Raising a lower bound for paired electrons, a few operators at a time: two C–N π bonds and one lone pair of the thiocyanate ion

The thiocyanate ion (CNS⁻, SMILES N#C[S-]). It lies along z. Bond lengths in Å: N–C 1.16. We keep 6 electrons in 5 delocalized RHF/6-31G* orbitals, named by their main parts, and freeze the other 24. Filled in the mean field: 1 = πy(N–C) + py(S), 2 = πx(N–C), 3 = πy(N–C) − py(S). Empty: 4 = πx*(N–C), 5 = πy*(N–C).

We keep only the states in which every orbital is empty or holds a pair (seniority zero), so that each orbital is a pseudospin. Let b_p remove the pair from orbital p, and n_p = b_p†b_p. Operators on different orbitals commute, b_p b_p = 0 and b_p b_p† = 1 − n_p. Then H = Σ ε_p n_p + Σ_(p<q) [V_pq n_p n_q + K_pq (b_p†b_q + b_q†b_p)], where ε is the energy of a pair, V the repulsion of two pairs and K the exchange integral. It is defined by these rounded values, in millihartree, and any others are zero.
ε1 = −3790, ε2 = −3875, ε3 = −2833, ε4 = −3062, ε5 = −3040
V12 = 1687, V13 = 1085, V14 = 1701, V15 = 1622, V23 = 1136, V24 = 1747, V25 = 1857, V34 = 1212, V35 = 1160, V45 = 1897
K12 = 17, K13 = 95, K14 = 12, K15 = 114, K23 = 6, K24 = 141, K25 = 14, K34 = 5, K35 = 60, K45 = 20

E₀ is the lowest energy of this H for 3 pairs. Leaving out states can only raise the energy, so a lower bound for this H is not one for the whole active space. ⟨H⟩ is linear in the moments, the expectation values of normal-ordered products. As H is real, we can take the state to be real, so that a product and its adjoint have the same moment. Minimizing ⟨H⟩ over all values of the moments that meet a chosen set of necessary conditions is a semidefinite program, and gives a lower bound (the moment or sum-of-squares hierarchy, or bootstrap).

The conditions that we impose are:
- Products of occupations have the moments of some probability distribution over determinants with 3 pairs. Any other moment has the box bounds ±0.5.
- The square O†O has ⟨O†O⟩ ≥ 0 for every real combination O of the operators in a chosen basis, so that their moment matrix ⟨A†B⟩ is positive semidefinite. The basis can hold products of b, b† and n on up to two orbitals. The matrix has a block for each change in the number of pairs: b (with nb), b† (with nb†), b†b (with 1, n and nn), bb and b†b†. A moment enters the program when it first appears in H or in a condition, so a larger basis can bring new unknowns. So we test a candidate on the known part of its matrix, leaving out the operators whose products with it are new moments.

This H is small enough to diagonalize, so we do that first. To make a trial state, we take the main kets of the exact lowest state, and optimize and round their amplitudes. This trial state, which we don't normalize, gives an upper bound. Its kets list the orbitals that hold a pair.
ψ = 200|1 2 3⟩ − 30|1 3 4⟩ − 22|2 3 5⟩ − 9|1 2 5⟩ + 3|3 4 5⟩ − 2|1 3 5⟩ + |1 4 5⟩
Its energy is U ≈ −6626.735, and its correlation energy, counted from its first ket, is 37. The orbitals hold 1.98, 1.96, 2.00, 0.04 and 0.03 electrons, each rounded separately. By the gap we mean U minus the lower bound, and by a gain or loss a rise or fall of the lower bound. We also use E₀ to judge our progress and decide when to stop.

We start with an empty basis. The bound is then −7074.

At each step we look for single operators or small groups that would rule out the current minimizer, and shortlist them, mainly by cheap estimates that use ψ. We try each candidate by solving again, and keep the one that raises the bound most per operator. Those that we show or work through are picked afterwards: the winner, and a sample that favours large gains and violations. Choices are made before rounding, and ties or very near ties are broken arbitrarily. Gains, losses and computed bounds follow from the rounded gaps, so a very small gain or loss shows as zero. Moments, matrix entries, weights and other diagnostics are each rounded from unrounded values, so they can disagree in the last digits, or show as zero when small. Numbers are computed in floating point unless they are called proved. Proved bounds are rounded outwards, and the windows between them come from the printed numbers, as do percentages. By the minimizer we mean the optimal moments, taken near their analytic centre if they aren't unique.

The dual solution is a certificate: it writes ⟨H⟩ as the bound plus nonnegative terms, such as weighted squares. A term's slack is its value in ψ, so the slacks add up to the gap and show where the bound, or ψ, falls short. In a tight certificate, an operator's square can therefore have a large weight only if the operator nearly annihilates ψ. A certificate's split into squares isn't unique, so squares that we quote in different places can come from different splits. In tables, O combines the new operators, and perhaps some already in the basis, so that its square has a negative average at the minimizer.

Step 1. The gap is 447. We try 22 candidates, and show 6.
Terms with most slack, taking at most one from each block: 282(0.5 + ⟨b2†b4⟩) has 100; 190(0.5 + ⟨b1†b3⟩) has 96; 228(0.5 + ⟨b1†b5⟩) has 89.
The off-diagonal moments that lower the minimizer's energy most, relative to ψ, are ⟨b2†b4⟩ = −0.5 (−0.15 in ψ; coefficient 282 in ⟨H⟩, counting every term with this moment), ⟨b1†b3⟩ = −0.5 (0.00 in ψ; coefficient 190 in ⟨H⟩), ⟨b1†b5⟩ = −0.5 (−0.11 in ψ; coefficient 228 in ⟨H⟩) and ⟨b3†b5⟩ = −0.5 (−0.04 in ψ; coefficient 120 in ⟨H⟩).
add | O | ⟨O†O⟩ | in ψ | gain
n2, b2†b4 | b2†b4 + 0.4 n2 | −0.24 | 0.061 | 119
b1, b3, b5 | b5 + 0.5 b1 + 0.5 b3 | −0.75 | 0.36 | 161
b1†, b2†, b5† | b1† + b2† + 0.6 b5† | −1.8 | 0.25 | 130
b1†, b3† | b1† + b3† | −1.0 | 0.02 | 95
b2†, n2b4† | b2† + 0.4 n2b4† | −0.24 | 0.061 | 116
n2b4†, n4b2† | n4b2† + 0.4 n2b4† | −0.24 | 0.061 | 119
We keep n2 and b2†b4. To see why b2†b4 and n2 go together, note that b2†b4|1 3 4⟩ = n2|1 2 3⟩. These kets have amplitudes −30 and 200 in ψ, so they cancel in b2†b4 + 0.15 n2. Its square averages to 0.00001 in ψ, against 0.022 for b2†b4 alone. The new certificate has n2 in the square of b2†b4 + 0.15 n2, with weight 925, and its cross terms with n2 supply all of the coefficient 282 of ⟨b2†b4⟩ in ⟨H⟩.

Step 2. The gap is 328. We try 22 candidates, and show 7.
Terms with most slack: 190(0.5 + ⟨b1†b3⟩) has 96; 228(0.5 + ⟨b1†b5⟩) has 89; 120(0.5 + ⟨b3†b5⟩) has 55.
Off the diagonal, the energy is lowered most by ⟨b1†b3⟩ = −0.5 (0.00 in ψ; coefficient 190 in ⟨H⟩), ⟨b1†b5⟩ = −0.5 (−0.11 in ψ; coefficient 228 in ⟨H⟩), ⟨b3†b5⟩ = −0.5 (−0.04 in ψ; coefficient 120 in ⟨H⟩) and ⟨b4†b5⟩ = −0.5 (0.00 in ψ; coefficient 40 in ⟨H⟩).
The minimizer has ⟨b2†b3⟩ = −0.5 (0.00 in ψ; coefficient 12 in ⟨H⟩), ⟨n2⟩ = 0.98 and ⟨n2n3⟩ = 0.98. For O = b2† + n2b3†,
⟨O†O⟩ = [1 − ⟨n2⟩] + [⟨n2⟩ − ⟨n2n3⟩] + 2⟨b2†b3⟩ = 0.02 + 0.00 − 1.00 = −0.98, against 0.02 in ψ.
Adding b2† and n2b3† would constrain ⟨b2†b3⟩, whose box-bound term has slack 6. They gain 6. The new minimizer satisfies this square mainly by moving ⟨b2†b3⟩ from −0.5 to 0.00.
Other candidates:
add | O | ⟨O†O⟩ | in ψ | gain
n1, b1†b5 | b1†b5 + 0.4 n1 | −0.24 | 0.083 | 101
b2†b1 | b2†b1 + 0.4 n2 | −0.22 | 0.18 | 13
b2†b5 | b2†b5 + 0.4 n2 | −0.24 | 0.15 | 14
b1, b3, b5 | b5 + 0.5 b1 + 0.5 b3 | −0.75 | 0.36 | 162
b1†, b2†, b3† | b1† + b2† + b3† | −3.0 | 0.05 | 118
b1†, b3†, b5† | b1† + b3† + 0.6 b5† | −1.8 | 0.20 | 253
We keep b1†, b3† and b5†. Note that b1†|2 3 5⟩ = b5†|1 2 3⟩. These kets have amplitudes −22 and 200 in ψ, so they cancel in b1† + 0.11 b5†. Its square averages to less than 0.00001 in ψ, against 0.012 for b1† alone. The new certificate has b5† in the square of b1† + 0.53 b3† + 0.15 b5†, with weight 785, and its cross terms with b5† supply all of the coefficient 228 of ⟨b1†b5⟩ in ⟨H⟩.

Step 3. The gap is 75.3. We try 24 candidates, and show 9.
Terms with most slack: 40(0.5 + ⟨b4†b5⟩) has 20; 34(0.5 + ⟨b1†b2⟩) has 17.
Off the diagonal, the energy is lowered most by ⟨b4†b5⟩ = −0.5 (0.00 in ψ; coefficient 40 in ⟨H⟩), ⟨b1†b2⟩ = −0.5 (0.00 in ψ; coefficient 34 in ⟨H⟩), ⟨b2†b5⟩ = −0.5 (−0.01 in ψ; coefficient 28 in ⟨H⟩) and ⟨b1†b4⟩ = −0.5 (0.00 in ψ; coefficient 24 in ⟨H⟩).
The minimizer has ⟨b1†b4⟩ = −0.5 (0.00 in ψ; coefficient 24 in ⟨H⟩), ⟨n1⟩ = 0.99 and ⟨n1n4⟩ = 0.03. For O = b1† + 0.4 n1b4†,
⟨O†O⟩ = [1 − ⟨n1⟩] + 0.16[⟨n1⟩ − ⟨n1n4⟩] + 0.8⟨b1†b4⟩ = 0.01 + 0.15 − 0.40 = −0.24, against 0.17 in ψ.
Adding n1b4† would bring in the new moments ⟨n1b3†b4⟩ and ⟨n1b4†b5⟩, and constrain ⟨b1†b4⟩, whose box-bound term has slack 12. It gains 10.4.
Other candidates:
add | O | ⟨O†O⟩ | in ψ | gain
n4, b4†b5 | n4 + b4†b5 | −1.0 | 0.04 | 19.9
b5†b4, n5 | b5†b4 + n5 | −1.0 | 0.04 | 19.7
b2, b4, b5 | b5 + 0.8 b4 + 0.4 b2 | −1.1 | 0.09 | 32.6
b4, b5 | b4 + b5 | −1.0 | 0.04 | 19.7
b2† | b2† + b3† | −1.0 | 0.02 | 33.3
n3b2† | b3† + n3b2† | −1.0 | 0.02 | 5.9
n5b2† | n5b2† + 0.4 b5† | −0.24 | 0.15 | 12.2
n5b4† | n5b4† + 0.4 b5† | −0.24 | 0.17 | 16.4
We keep b2†.

Step 4. The gap is 42.0. We try 22 candidates, and show 10.
Terms with most slack: 40(0.5 + ⟨b4†b5⟩) has 20; 24(0.5 + ⟨b1†b4⟩) has 12; 10(0.5 + ⟨b3†b4⟩) has 5.
(a) The minimizer has ⟨b3†b4⟩ = −0.5 (0.00 in ψ; coefficient 10 in ⟨H⟩), ⟨b1†b4⟩ = −0.5 (0.00 in ψ; coefficient 24 in ⟨H⟩), ⟨n1⟩ = 0.99, ⟨n3⟩ = 1.00, ⟨n4⟩ = 0.04 and ⟨b1†b3⟩ = 0.01. For O = b1† + b3† + 0.7 b4†,
⟨O†O⟩ = [1 − ⟨n1⟩] + [1 − ⟨n3⟩] + 0.49[1 − ⟨n4⟩] + 2⟨b1†b3⟩ + 1.4⟨b1†b4⟩ + 1.4⟨b3†b4⟩ = 0.01 + 0.00 + 0.47 + 0.02 − 0.70 − 0.70 = −0.90, against 0.50 in ψ.
Adding b4† would constrain ⟨b4†b5⟩, ⟨b1†b4⟩ and ⟨b3†b4⟩, whose box-bound terms have slack 20.1 + 12.0 + 5.0 = 37.1. It gains 24.2.
(b) The minimizer has ⟨b4†b5⟩ = −0.5 (0.00 in ψ; coefficient 40 in ⟨H⟩), ⟨n5⟩ = 0 and ⟨n4n5⟩ = 0. For O = n4b5† + n5b4†,
⟨O†O⟩ = [⟨n4⟩ − ⟨n4n5⟩] + [⟨n5⟩ − ⟨n4n5⟩] + 2⟨b4†b5⟩ = 0.04 + 0.00 − 1.00 = −0.96, against 0.04 in ψ.
Adding n4b5† and n5b4† would bring in 6 new moments, and constrain ⟨b4†b5⟩, whose box-bound term has slack 20.1. They gain 19.8, and separately they gain 0.0 and 16.5.
Gains from other candidates: b2†b5 → 2.8; n4 and b4†b5 → 19.9; b5†b4 and n5 → 19.7; b1, b4 and b5 → 29.5; b3, b4 and b5 → 23.4; b4 and b5 → 19.7; n5b1† → 1.2; n5b2† → 2.3.
We keep b4†. Note that b2†|1 3 4⟩ = b4†|1 2 3⟩. These kets have amplitudes −30 and 200 in ψ, so they cancel in b2† + 0.15 b4†. Its square averages to 0.00010 in ψ, against 0.022 for b2† alone. The new certificate has b4† in the square of b2† + 0.15 b4† + 0.1 b1† + 0.04 b3† + …, with weight 808, and its cross terms with b4† supply 250 of the coefficient 282 of ⟨b2†b4⟩ in ⟨H⟩.

Step 5. The gap is 17.84. We try 22 candidates, and show 8.
Slack in each block or other part of the certificate, leaving out any that rounds to zero: box bounds 16.6, determinants 1.0, b† 0.2.
(a) The minimizer has ⟨b4†b5⟩ = −0.5 (0.00 in ψ; coefficient 40 in ⟨H⟩), ⟨n5⟩ = 0.00 and ⟨n4n5⟩ = 0. For O = n5b4† + 0.4 b5†,
⟨O†O⟩ = [⟨n5⟩ − ⟨n4n5⟩] + 0.16[1 − ⟨n5⟩] + 0.8⟨b4†b5⟩ = 0.00 + 0.16 − 0.40 = −0.24, against 0.17 in ψ.
Adding n5b4† would bring in the new moments ⟨n5b1†b4⟩, ⟨n5b2†b4⟩ and ⟨n5b3†b4⟩, and constrain ⟨b4†b5⟩, whose box-bound term has slack 16.6. It gains 13.53.
(b) The minimizer has ⟨n4⟩ = 0.04. For O = n4 + b4†b5,
⟨O†O⟩ = ⟨n4⟩ + [⟨n5⟩ − ⟨n4n5⟩] + 2⟨b4†b5⟩ = 0.04 + 0.00 − 1.00 = −0.96, against 0.04 in ψ.
Adding n4 and b4†b5 would bring in the new moment ⟨n2b4†b5⟩, and constrain ⟨b4†b5⟩, whose box-bound term has slack 16.6. They gain 16.36, and separately they gain 0.01 and 0.00.
(c) The minimizer has ⟨n5⟩ = 0.000 (0.014 in ψ), ⟨n1n5⟩ = 0.000 and ⟨b1†b5⟩ = −0.112. For O = n5b1† + 0.1 b5†,
⟨O†O⟩ = [⟨n5⟩ − ⟨n1n5⟩] + 0.01[1 − ⟨n5⟩] + 0.2⟨b1†b5⟩ = 0.0000 + 0.0100 − 0.0224 = −0.0124, against 0.0001 in ψ.
Adding n5b1† would bring in the new moments ⟨n5b1†b2⟩, ⟨n5b1†b3⟩ and ⟨n5b1†b4⟩. It gains 0.88.
Gains from other candidates: the constant and b4†b5 → 16.39; b5†b4 and n5 → 16.27; b4 and b5 → 16.25; n4b5† → 10.08; n4b5† and n5b4† → 16.34.
We keep n5b4†. The new certificate has n5b4† in the square of n5b4† + 0.13 b5†, with weight 124, and its cross terms with n5b4† supply 33 of the coefficient 40 of ⟨b4†b5⟩ in ⟨H⟩.

If a square averages to −v at the minimizer, forcing it up to zero should raise the bound by about kv²/2, where k is its stiffness. A new operator often gains more than that, since it allows other squares too. One extra solve gives the stiffness of every square: 1/k = gᵀ(∇²Φ)⁻¹g, where g is the gradient of that average with respect to the independent moments, and Φ = −μ Σ log det is the interior-point solver's barrier, summed over the blocks and scalar inequalities, at the central path's point with μ = gap/200. These estimates can be a poor guide, so we leave them out at steps where box bounds account for much of the gap, and out of a step's table, or its set of worked examples, if that has an estimate far above the gap.

Step 6. The gap is 4.31. We try 22 candidates, and show 9.
(a) The minimizer has ⟨b4†b5⟩ = −0.13 (0.00 in ψ; coefficient 40 in ⟨H⟩), ⟨n4⟩ = 0.02, ⟨n5⟩ = 0.02 and ⟨n4n5⟩ = 0. For O = n4 + b4†b5,
⟨O†O⟩ = ⟨n4⟩ + [⟨n5⟩ − ⟨n4n5⟩] + 2⟨b4†b5⟩ = 0.02 + 0.02 − 0.26 = −0.22, against 0.039 in ψ.
Adding n4 and b4†b5 would bring in the new moment ⟨n2b4†b5⟩, and give the enlarged matrix the lowest eigenvalue −0.11, whose eigenvector's square has stiffness 1900, which suggests a gain of 11, except that a gain can't exceed the gap. They gain 2.83, though neither helps alone.
(b) For O = b4 + b5,
⟨O†O⟩ = ⟨n4⟩ + ⟨n5⟩ + 2⟨b4†b5⟩ = 0.02 + 0.02 − 0.26 = −0.22, against 0.039 in ψ.
Adding b4 and b5 would give eigenvalue −0.11 and stiffness 1900, so we expect 11, except that a gain can't exceed the gap. They gain 2.72.
(c) For O = n4b5† + n5b4†,
⟨O†O⟩ = [⟨n4⟩ − ⟨n4n5⟩] + [⟨n5⟩ − ⟨n4n5⟩] + 2⟨b4†b5⟩ = 0.02 + 0.02 − 0.26 = −0.22, against 0.038 in ψ.
Adding n4b5† would bring in the new moments ⟨n4b1†b5⟩, ⟨n4b2†b5⟩ and ⟨n4b3†b5⟩, and give eigenvalue −0.12 and stiffness 1300, so we expect 9.4, except that a gain can't exceed the gap. It gains 2.81.
Gains from other candidates: b1†b4 and n5 → 1.04; b1†b4, n5 and n1n5 → 1.30; b5†b2, b5†b4 and n5 → 2.94; b5†b4 and n5 → 2.74; n4b1† → 1.08; b1b5 and b4b5 → 2.13.
We keep n4b5†. The new certificate has n4b5† in the square of n5b4† + 0.28 n4b5†, with weight 59, and its cross terms with n4b5† supply 33 of the coefficient 40 of ⟨b4†b5⟩ in ⟨H⟩.

Step 7. The gap is 1.499. We try 22 candidates, and show 8.
Slack by part: determinants 0.31, b† 1.19.
The minimizer has ⟨n5⟩ = 0.003 (0.014 in ψ), ⟨n1⟩ = 0.99, ⟨n1n4⟩ = 0.02, ⟨n4n5⟩ = 0, ⟨b1†b5⟩ = −0.117 and ⟨n4b1†b5⟩ = −0.004. For O = b4†b5 + 0.1 b4†b1,
⟨O†O⟩ = [⟨n5⟩ − ⟨n4n5⟩] + 0.01[⟨n1⟩ − ⟨n1n4⟩] + 0.2[⟨b1†b5⟩ − ⟨n4b1†b5⟩] = 0.0030 + 0.0097 − 0.0226 = −0.0099, against 0.0022 in ψ.
Adding b4†b1 and b4†b5 would bring in the new moments ⟨n2b1†b4⟩ and ⟨n2b4†b5⟩, and give eigenvalue −0.010 and stiffness 17000, so we expect 0.85. They gain 0.494, though neither helps alone.
Other candidates:
add | lowest eigenvector of the enlarged matrix | eigenvalue −v | eigenvector's square in ψ | k | kv²/2 | gain
n1, b1†b5 | b1†b5 + 0.1 n1 | −0.014 | 0.0001 | 21000 | 2.1 | 0.602
b1, b3, b5 | b5 + 0.1 b1 + 0.05 b3 | −0.013 | 0.0003 | 16000 | 1.4 | 0.665
b1, b5 | b5 + 0.1 b1 | −0.011 | 0.0021 | 16000 | 1.0 | 0.516
n4b1† | 0.8 b1† − 0.5 n4b1† + 0.1 b5† − 0.05 n4b5† + … | −0.0081 | 0.00005 | 62000 | 2.0 | 0.583
n5b1† | 0.8 n5b1† + 0.5 b1† + 0.2 b5† + … | −0.022 | 0.0001 | 8800 | 2.1 | 0.602
n4b2† | 0.8 n4b2† + 0.5 b2† + 0.2 b4† + … | −0.00049 | 0.000061 | 1500000 | 0.18 | 0.053
b1†b4†, b4†b5† | b1†b4† + 0.1 b4†b5† | −0.013 | <0.0001 | 24000 | 2.0 | 0.583
We keep n5b1†. Note that n5b1†|2 3 5⟩ = b5†|1 2 3⟩. These kets have amplitudes −22 and 200 in ψ, so they cancel in n5b1† + 0.11 b5†. Its square averages to less than 0.00001 in ψ, against 0.012 for n5b1† alone. The new certificate has n5b1† in the square of n5b1† − 0.48 b1† + 0.06 b5† + …, with weight 1891, and its cross terms with n5b1† supply 216 of the coefficient 228 of ⟨b1†b5⟩ in ⟨H⟩.

Step 8. The gap is 0.897. We try 22 candidates, and show 8.
The minimizer has ⟨b4†b5⟩ = −0.018 (0.001 in ψ; coefficient 40 in ⟨H⟩), ⟨n1⟩ = 0.99, ⟨n4⟩ = 0.026, ⟨n5⟩ = 0.012, ⟨b1†b4⟩ = −0.01 and ⟨b1†b5⟩ = −0.109. For O = b5 + 0.5 b4 + 0.1 b1,
⟨O†O⟩ = ⟨n5⟩ + 0.25⟨n4⟩ + 0.01⟨n1⟩ + ⟨b4†b5⟩ + 0.2⟨b1†b5⟩ + 0.1⟨b1†b4⟩ = 0.0120 + 0.0065 + 0.0099 − 0.0180 − 0.0218 − 0.0010 = −0.0124, against 0.0091 in ψ.
Adding b1, b4 and b5 would give eigenvalue −0.0095 and stiffness 49000, so we expect 2.2, except that a gain can't exceed the gap. They gain 0.380.
Other candidates:
add | O | ⟨O†O⟩ | in ψ | gain
b1†b3, n1n5 | n1n5 − 0.4 b1†b3 | −0.0021 | 0.00010 | 0.077
b4†b2, n4, b4†b5 | n4 + 0.8 b4†b5 + 0.2 b4†b2 | −0.021 | 0.010 | 0.470
b2, b4, b5 | b4 + 0.8 b5 + 0.2 b2 | −0.020 | 0.011 | 0.461
n1b4† | (no short one found with round coefficients and a sizeable violation) | – | – | 0.225
n4b3† | b3† − 0.6 n4b3† + 0.05 b5† | −0.0019 | 0.00005 | 0.089
n5b3† | n5b3† + 0.05 b5† | −0.0024 | 0.00003 | 0.087
b3†b4†, b4†b5† | b3†b4† + 0.05 b4†b5† | −0.0023 | 0.00002 | 0.089
We keep n1b4†. Note that n1b4†|1 2 3⟩ = b4†|1 2 3⟩. So this ket of ψ is annihilated by n1b4† − b4†. Its square averages to 0.012 in ψ, against 1.0 for n1b4† alone. The new certificate has n1b4† in the square of n5b1† + 0.36 b4† − 0.36 n1b4† − 0.36 n5b4† + …, with weight 290.

Step 9. The gap is 0.672. We try 23 candidates, and show 7.
Terms with most slack: the square of n5b1† + 0.53 n5b4† + 0.48 b2† + 0.31 b3† + … with weight 156 has 0.42.
add | eigenvector | −v | in ψ | k | kv²/2 | gain
n1, b1†b4, b1†b5 | 0.7 b1†b4 + 0.7 b1†b5 + 0.08 n1 | −0.013 | 0.0001 | 3100 | 0.26 | 0.245
b4†b2, n4, b4†b5 | 0.8 n4 + 0.6 b4†b5 + 0.1 b4†b2 | −0.012 | 0.0048 | 6700 | 0.48 | 0.246
b5†b2, b5†b4, n5 | 0.8 b5†b4 + 0.6 n5 + 0.1 b5†b2 + … | −0.011 | 0.0049 | 6800 | 0.41 | 0.228
b2, b4, b5 | 0.8 b4 + 0.6 b5 + 0.1 b2 | −0.011 | 0.0049 | 6900 | 0.42 | 0.237
n1b5† | 0.6 n1b5† − 0.6 b5† − 0.5 n5b4† − 0.3 n4b5† + … | −0.0073 | 0.0080 | 3100 | 0.083 | 0.178
n4b3† | 0.8 b3† − 0.5 n4b3† + 0.04 b5† + … | −0.0010 | 0.00001 | 66000 | 0.033 | 0.018
b1†b4†, b1†b5†, b4†b5† | 0.7 b1†b5† + 0.7 b1†b4† + 0.08 b4†b5† | −0.013 | <0.0001 | 3000 | 0.25 | 0.249
We keep n1b5†. The new certificate has n1b5† in the square of n1b5† − 0.94 b5† + 0.6 n5b1† − 0.19 b4† + …, with weight 181, and its cross terms with n1b5† supply 216 of the coefficient 228 of ⟨b1†b5⟩ in ⟨H⟩.

Step 10. The gap is 0.494. We try 22 candidates, and show 11.
Terms with most slack: the square of b2† + 0.96 n1b4† + 0.96 n5b4† − 0.8 b4† + … with weight 53 has 0.29.
(a) The minimizer has ⟨n1n4⟩ = 0.0234 (0.0217 in ψ). For A = n4b1†, B = n4b5† and C = b4†,
⟨A†A⟩ = ⟨n4⟩ − ⟨n1n4⟩ = 0.00013
⟨A†B⟩ = ⟨n4b1†b5⟩ = −0.0025, ⟨B†B⟩ = ⟨n4⟩ − ⟨n4n5⟩ = 0.024
⟨A†C⟩ = ⟨b1†b4⟩ = −0.011, ⟨B†C⟩ = ⟨b4†b5⟩ = −0.01, ⟨C†C⟩ = 1 − ⟨n4⟩ = 0.98
So O = A + 0.1B + 0.01C has ⟨O†O⟩ = −0.00027, against 0.00010 in ψ.
Adding n4b1† would bring in the new moments ⟨n4b1†b2⟩ and ⟨n4b1†b3⟩, and give eigenvalue −0.00051 and stiffness 86000, so we expect 0.011. It gains 0.008.
(b) The minimizer has ⟨n1b4†b5⟩ = −0.007 (0.001 in ψ; coefficient 0 in ⟨H⟩). For A = b5†b4, B = n1n5 and C = b5†b2,
⟨A†A⟩ = ⟨n4⟩ − ⟨n4n5⟩ = 0.024
⟨A†B⟩ = ⟨n1b4†b5⟩ = −0.0070, ⟨B†B⟩ = ⟨n1n5⟩ = 0.002
⟨A†C⟩ = ⟨b2†b4⟩ − ⟨n5b2†b4⟩ = −0.147, ⟨B†C⟩ = ⟨n1b2†b5⟩ = −0.014, ⟨C†C⟩ = ⟨n2⟩ − ⟨n2n5⟩ = 0.96
So O = A + B + 0.2C has ⟨O†O⟩ = −0.014, against 0.0035 in ψ.
Adding b5†b2, b5†b4 and n1n5 would bring in the new moments ⟨n2b4†b5⟩ and ⟨n1n5b2†b4⟩, and give eigenvalue −0.0077 and stiffness 8200, so we expect 0.24. They gain 0.180, though none of them helps alone.
Gains from other candidates: b2, b4 and n1b5 → 0.176; b3, n1b4 and n1b5 → 0.092; b4, n1b2 and n1b5 → 0.173; b4, n1b3 and n1b5 → 0.094; n1b2, n1b4 and n1b5 → 0.175; n1b2† → 0.008; b1b2, b1b4 and b1b5 → 0.175; b1b3, b1b4 and b1b5 → 0.095; b1†b4†, b1†b5† and b4†b5† → 0.071.
We keep b5†b2, b5†b4 and n1n5.

Step 11. The gap is 0.314. We try 28 candidates, and show 9.
Slack by part: determinants 0.060, b†b 0.065, b† 0.189.
Terms with most slack: the square of b1† − 0.95 n5b1† + 0.56 b3† + 0.28 b2† + … with weight 637 has 0.13; the square of n1n5 + 0.53 b5†b4 + 0.17 b2†b4 + 0.09 b5†b2 + … with weight 32 has 0.06.
add | eigenvector | −v | in ψ | k | kv²/2 | gain
b1†b3 | 0.9 n1n5 − 0.4 b1†b3 | −0.0015 | 0.00008 | 92000 | 0.10 | 0.090
b1†b4 | b1†b4 + 0.1 b5†b4 + … | −0.00014 | 0.000001 | 500000 | 0.005 | 0.005
b2†b5 | 0.7 b2†b4 + 0.7 b2†b5 + 0.1 n2 + … | −0.0032 | 0.00012 | 1100 | 0.006 | 0.006
b5†b3 | n1n5 + 0.05 b5†b3 + … | −0.0018 | 0.00006 | 64000 | 0.10 | 0.093
n1b3†, n4b3† | 0.6 b3† + 0.6 n1b3† − 0.6 n4b3† + 0.06 b5† + … | −0.0023 | 0.00005 | 130000 | 0.34 | 0.099
n5b3† | 0.8 n5b3† + 0.5 b3† + 0.03 b5† + 0.03 n1b5† + … | −0.0031 | 0.00005 | 24000 | 0.12 | 0.103
b1b3, b1b5 | b1b5 + 0.05 b1b3 | −0.0017 | 0.00012 | 65000 | 0.094 | 0.092
b2†b4†, b2†b5†, b4†b5† | 0.7 b2†b5† + 0.7 b2†b4† + 0.1 b4†b5† | −0.0035 | <0.00001 | 1100 | 0.007 | 0.008
b3†b4†, b4†b5† | b3†b4† + 0.05 b4†b5† | −0.0023 | 0.00002 | 130000 | 0.34 | 0.099
We keep n5b3†.

With 16 operators added, the bound is −6626.946 and the gap is 0.211. We stop here to keep the program small.

Gains from completing one block: b†b → 0.125; b → 0.125; b† → 0.028; bb → 0.004; b†b† → 0.103.
Putting every allowed operator into the basis would leave a gap of 0.086.

To see which of the first 10 choices still matter, we take each out of the final basis in turn:
operators | gain when added | loss if removed now
n2, b2†b4 | 119 | 0.035
b1†, b3†, b5† | 253 | 207.1
b2† | 33.3 | 37.2
b4† | 24.2 | 5.95
n5b4† | 13.53 | 0.355
n4b5† | 2.81 | 0.000
n5b1† | 0.602 | 1.033
n1b4† | 0.225 | 0.004
n1b5† | 0.178 | 0.442
b5†b2, b5†b4, n1n5 | 0.180 | 0.282

For a proof in whole numbers, we take the conditions that we chose, and leave out operators or split blocks wherever that loses little. We then search for whole numbers near their sum-of-squares certificate for 20⟨H⟩, by lattice reduction and simulated annealing. Each Gram matrix Z below is given by its lower triangle. It is positive semidefinite, since in Gaussian elimination every pivot is positive, and so Σ Z_AB ⟨A†B⟩ ≥ 0.

b2†b4: 1507
n2: 223 33
Pivots: 1507, 0.001

b5†b4: 1139
n1n5: 339 136
b5†b2: 175 53 27
Pivots: 1139, 35, 0.09

n5b3†: 38906
n5b1†: 3749 34895
b3†: −17777 −1896 17732
b2†: 0 0 120 15845
b1†: −1853 −14682 1900 340 14604
n1b5†: 0 2215 0 −53 0 3329
b5†: 1200 65 0 280 0 −3086 3150
b4†: −69 −414 100 2422 435 −338 370 455
n1b4†: 0 260 0 0 −195 323 −316 −78 74
n5b4†: 190 528 −121 175 −374 −8 30 −16 37 49
Pivots: 38906, 34534, 9608, 15844, 8319, 3083, 0.28, 40, 0.06, 1.7

Subtract the averages of all these from 20⟨H⟩. For example, these coefficients of 20⟨H⟩ split as follows:
⟨b1†b2⟩: 680 = 680 (b†)
⟨b1†b3⟩: 3800 = 3800 (b†)
⟨b1†b5⟩: 4560 = 4560 (b†)
⟨b2†b4⟩: 5640 = 796 (b†b) + 4844 (b†)
⟨b2†b5⟩: 560 = 560 (b†)
⟨b3†b5⟩: 2400 = 2400 (b†)
⟨b4†b5⟩: 800 = 800 (b†)
The part of the remainder that has only occupations is −51786 − 58271⟨n1⟩ − 61715⟨n2⟩ − 38928⟨n3⟩ − 63431⟨n4⟩ − 66550⟨n5⟩ + 33740⟨n1n2⟩ + 21700⟨n1n3⟩ + 33938⟨n1n4⟩ + 34918⟨n1n5⟩ + 22720⟨n2n3⟩ + 36447⟨n2n4⟩ + 37167⟨n2n5⟩ + 24240⟨n3n4⟩ + 26552⟨n3n5⟩ + 39096⟨n4n5⟩ + 74⟨n1n4n5⟩.
Its lowest values on determinants are −132540 on n1n2n3, −132540 on n2n3n5, −132538 on n1n3n4, −132497 on n1n2n5, −132453 on n2n3n4 and −132365 on n1n3n5.
Every other moment cancels.
So E₀ ≥ −132540/20. The computed bound was −6626.946, so this shorter proof gives up 0.054.

With the trial state, we have proved −6627.000 ≤ E₀ ≤ −6626.734, a window of 0.266, or 0.72% of ψ's correlation energy. Our earlier diagonalization gave E₀ ≈ −6626.821, so the lower bound is off by 0.179 and the upper by 0.087.